Random isotopes in a harmonic square lattice: the zero-point energy

Atoms of mass 1 (A) and 2 (B) on an infinite square lattice with A and B atoms in a chessboard pattern move in two dimensions. A spring along the unit vector d costs ½K(d·(x_i − x_j))², with K = 2 to first neighbours (2 springs per atom) and K = 1 to second neighbours (2 springs per atom). Independently, with probability 1/4, each B atom has its mass multiplied by 3.
Bound the quantum ground-state energy per atom, e, with ħ = 1.

Bounds and ranges, including those in percent, are rounded outwards (lower ends down, upper ends up). Gaps and other percentages come from the printed bounds.

Let ξ = 1 or 1/3 be the factor on a B atom's inverse mass, so that ξ_k = ⟨ξᵏ⟩ = 5/6, 7/9, 41/54, 61/81. With D the force-constant matrix in mass-weighted coordinates, e = ½ tr √D per atom. This is 1.997391 to 1.997638 if every ξ = 1, and 1.657783 to 1.658137 if every ξ = 1/3. It is jointly concave in the ξ's and, as a trace norm, jointly convex in their square roots. By Jensen's inequality, the uniform crystal with ξ = 5/6 gives e ≤ 1.92694, and that with ξ = 0.7998 ≤ ⟨√ξ⟩² gives e ≥ 1.91164. With Φ the force constants, D has the spectrum of D′ = √Φ M⁻¹ √Φ, which is linear in the ξ's. Raising one ξ lowers D′^(−1/2), and with it the slope of e in any other, so e is also concave in the probability. Two pure domains thus give e ≥ 3/4 × 1.997391 + 1/4 × 1.657783 ≥ 1.91248.

At most μ₀ = 2 modes per atom can have ω > 0. The moments μ_k = tr Dᵏ per atom are sums over closed walks on the atoms. Staying has the matrix weight Σ K ddᵀ/m, and stepping along a spring −K ddᵀ/m. Using one B atom j times brings a factor ξ_j:
μ₁ = 6 + 3ξ₁ = 17/2
μ₂ = 38 + 8ξ₁ + 9ξ₂ + ½ξ₁² = 3745/72
μ₃ = 252 + 72ξ₁ + 36ξ₂ + 27ξ₃ + (9/2)ξ₁ξ₂ = 4361/12
μ₄ = 1734 + 608ξ₁ + 320ξ₂ + 28ξ₁² + 144ξ₃ + 8ξ₁ξ₂ + 81ξ₄ + 18ξ₁ξ₃ + (73/8)ξ₂² + ¼ξ₁²ξ₂ = 43225/16

Now 2e sums ω over the modes, and μ_k sums ω²ᵏ. By Hölder's inequality, e ≤ ½√(μ₀μ₁) ≤ 2.0616 and e ≥ ½√(μ₁³/μ₂) ≥ 1.7180. Polynomials that are nonnegative for ω ≥ 0 and have no odd power beyond ω, summed over the modes, do better:
(ω − 1.5)²(ω − 2.5)²(ω² + 8ω + 19.75) = ω⁶ − 20.75ω⁴ + 238.1875ω² − 480ω + 277.734375 ≥ 0, so 960e ≤ 277.734375μ₀ + 238.1875μ₁ − 20.75μ₂ + μ₃, or e ≤ 1.9419.
ω(ω − 2)²(ω − 3)²(31ω³ + 310ω² + 1111ω + 1500) = 31ω⁸ − 842ω⁶ + 8623ω⁴ − 50004ω² + 54000ω ≥ 0, so 108000e ≥ 50004μ₁ − 8623μ₂ + 842μ₃ − 31μ₄, or e ≥ 1.8404.

Such polynomials with n double roots need the moments up to μ_2n, and the best roots are Gauss nodes. The moments are exact, from an expansion in the fluctuations of ξ with the listed number of terms.
n | μ_2n/μ_(2n−1) | terms | e ≥ | e ≤ | gap/upper bound | seconds from n − 1 to n
2 | 7.43 | 1026 | 1.856 | 1.937 | 4.2% | 0.008
3 | 7.89 | 5210 | 1.889 | 1.922 | 1.7% | 0.02
4 | 8.15 | 23680 | 1.9008 | 1.9168 | 0.83% | 0.08
5 | 8.33 | 100164 | 1.9068 | 1.9152 | 0.44% | 0.4
6 | 8.45 | 418256 | 1.9091 | 1.9144 | 0.28% | 2
7 | 8.55 | 1694744 | 1.91053 | 1.91391 | 0.18% | 8
The moments haven't caught up with the lower bound from uniform crystals, and 1.91248 ≤ e ≤ 1.91391.

The random mixture lies at most 0.075% above two pure domains. At other probabilities, with n = 6 or the domains for the lower bound:
probability | μ₁ | μ₂ | e ≥ | e ≤ | excess over domains
0.1 | 8.8 | 12173/225 | 1.96343 (domains) | 1.96490 | at most 0.075%
0.5 | 8 | 437/9 | 1.82758 (domains) | 1.82985 | at most 0.13%
0.75 | 7.5 | 45.125 | 1.74268 (domains) | 1.74499 | at most 0.14%
0.9 | 7.2 | 43.08 | 1.69174 (domains) | 1.69382 | at most 0.13%